Barta bounds for the odd (0,0) level of charges 2 and 1 in a plane at R = 2.5

An electron in ℝ² has H = −½Δ − 2/r_A − 1/r_B in atomic units, with A and B fixed 2.5 apart. With ξ = (r_A+r_B)/2.5 and η = (r_B−r_A)/2.5, the odd (0,0) state is y f(ξ)g(η), y being the coordinate across the axis, where f has no node and g has no node. We enclose its energy E without any integral.

Bounds are rounded outwards (lower ones down, upper ones up). Gaps come from the printed bounds.

The atomic ψ = y exp(−(4/3)r_A) has Hψ/ψ = −8/9 − 1/r_B, which has no floor. With both cusps, y exp(−(4/3)r_A − (2/3)r_B) has Hψ/ψ = −10/9 − (8/9)cos θ, where AB subtends θ at the electron, so −2 ≤ E ≤ −2/9.

For E = −(8/25)p², 2r_Ar_B(H−E) acts on fg as the sum of
X = −(ξ²−1)∂² − 3ξ∂ + p²(ξ²−1) − 7.5ξ and Y = −(1−η²)∂² + 3η∂ + p²(1−η²) − 2.5η.
X's lowest eigenvalue α and Y's lowest β grow with p and cancel at this level, so α + β ≥ 0 at some p proves E ≥ −(8/25)p². By Barta's inequality they lie within the ranges of Xf/f and Yg/g for positive trial functions.

From below, take p = 2.008, t = (ξ−1)/(ξ+1) in [0,1), and f = (ξ+1)^(0.368) e^(−2.008ξ)h(t). Then Xf/f has the term (4.016×1.868 − 7.5)ξ ≥ 0.001888, and the rest is −2.0299 − 0.3194t − [t(1−t)²h″ + (1.5 − 9.296t − 0.236t²)h′]/h. Put h = exp(∫v dt) with v = 0.034. That makes the rest
−2.0809 − 0.0045t + 0.0103t² − 0.0012t³,
whose turning and end values are −2.0809 at t = 0, −2.0814 at 0.23 and −2.0762 at 1. Adding the ξ term's 0.001888, α ≥ −2.080.
Put g = exp(∫v dη) with v = 1.088 + 0.696η − 0.255η². Then Yg/g = 4.0321 − 2.5η − 4.0321η² − (1−η²)(1.8797 + 1.0045η − 0.0705η² − 0.3550η³ + 0.0650η⁴) + 3η(1.088 + 0.696η − 0.255η²)
= 2.1523 − 0.2405η + 0.0061η² + 0.5945η³ − 0.1355η⁴ − 0.3550η⁵ + 0.0650η⁶,
whose turning and end values are 2.0890 at η = −1, 2.0878 at −0.97, 2.2122 at −0.38, 2.0879 at 0.43, 2.1140 at 0.83 and 2.0870 at 1. So β ≥ 2.087, α + β ≥ 0.007, and E ≥ −(8/25)(2.008)² ≥ −1.2903. Here and below, coefficients are shown rounded, but each step and value uses the exact ones.

From above, take p = 1.999, and f = (ξ+1)^(0.375) e^(−1.999ξ)h(t). Then Xf/f has the term (3.998×1.875 − 7.5)ξ ≤ −0.00375, and the rest is −2.0618 − 0.3281t − [t(1−t)²h″ + (1.5 − 9.246t − 0.25t²)h′]/h. Put h = exp(∫v dt) with v = 0.035. That makes the rest
−2.1143 − 0.0057t + 0.0112t² − 0.0012t³,
whose turning and end values are −2.1143 at t = 0, −2.1150 at 0.27 and −2.1100 at 1. Adding the ξ term's −0.00375, α ≤ −2.113.
Put g = exp(∫v dη) with v = 1.135 + 0.601η − 0.213η². Then Yg/g = 3.9960 − 2.5η − 3.9960η² − (1−η²)(1.8892 + 0.9383η − 0.1223η² − 0.2560η³ + 0.0454η⁴) + 3η(1.135 + 0.601η − 0.213η²)
= 2.1068 − 0.0333η − 0.1815η² + 0.5553η³ − 0.1677η⁴ − 0.2560η⁵ + 0.0454η⁶,
whose turning and end values are 1.5370 at η = −1, 2.1080 at −0.07, 2.0929 at 0.36, 2.1083 at 0.76 and 2.0690 at 1. So β ≤ 2.109, α + β ≤ −0.004, and E ≤ −(8/25)(1.999)² ≤ −1.2787.

At p = 2.008, α's floor −2.080 becomes −2.35 without the coefficient 0.034. At p = 2.008, β's floor 2.087 becomes −1.18 without the coefficient 1.088, −0.01 without the coefficient 0.696 and 1.32 without the coefficient −0.255. Without (ξ+1)^(0.368), Xf/f would fall like −1.476ξ and give no bound.

Tuning p and the polynomials in the two exponents, of the listed degrees in t and η, gives these bounds on E. It starts from a fit to the finite-difference results below. The slack is how far the floors lie under α and β at the true p.
degrees | lower | upper | gap/(−E) | slack under α, β | time
0, 0 | −3.23 | −0.92 | 180% | 0.3, 5 | 3 ms
0, 1 | −2.01 | −1.23 | 61% | 0.3, 2 | 20 ms
1, 2 | −1.329 | −1.269 | 4.7% | 0.0001, 0.2 | 60 ms
1, 3 | −1.2887 | −1.2806 | 0.63% | 0.0001, 0.03 | 50 ms
2, 4 | −1.2843 | −1.2830 | 0.10% | 4×10⁻⁶, 0.002 | 60 ms
3, 6 | −1.28393 | −1.28377 | 0.012% | <10⁻⁶, 0.0004 | 80 ms
4, 8 | −1.283858 | −1.283838 | 0.0016% | <10⁻⁶, 5×10⁻⁵ | 90 ms

Finite differences, uncertified, give E ≈ −1.28385 and α = −β ≈ −2.102. At degree 3, the best Yg/g touches its floor at −0.98 (weight 0.04), 0.44 (weight 0.72) and 1.00 (weight 0.24), the weights being the Lagrange multipliers of the search for the highest floor. As a distribution these have ⟨η⟩ = 0.52 and ⟨η²⟩ = 0.42, against the true 0.50 and 0.41.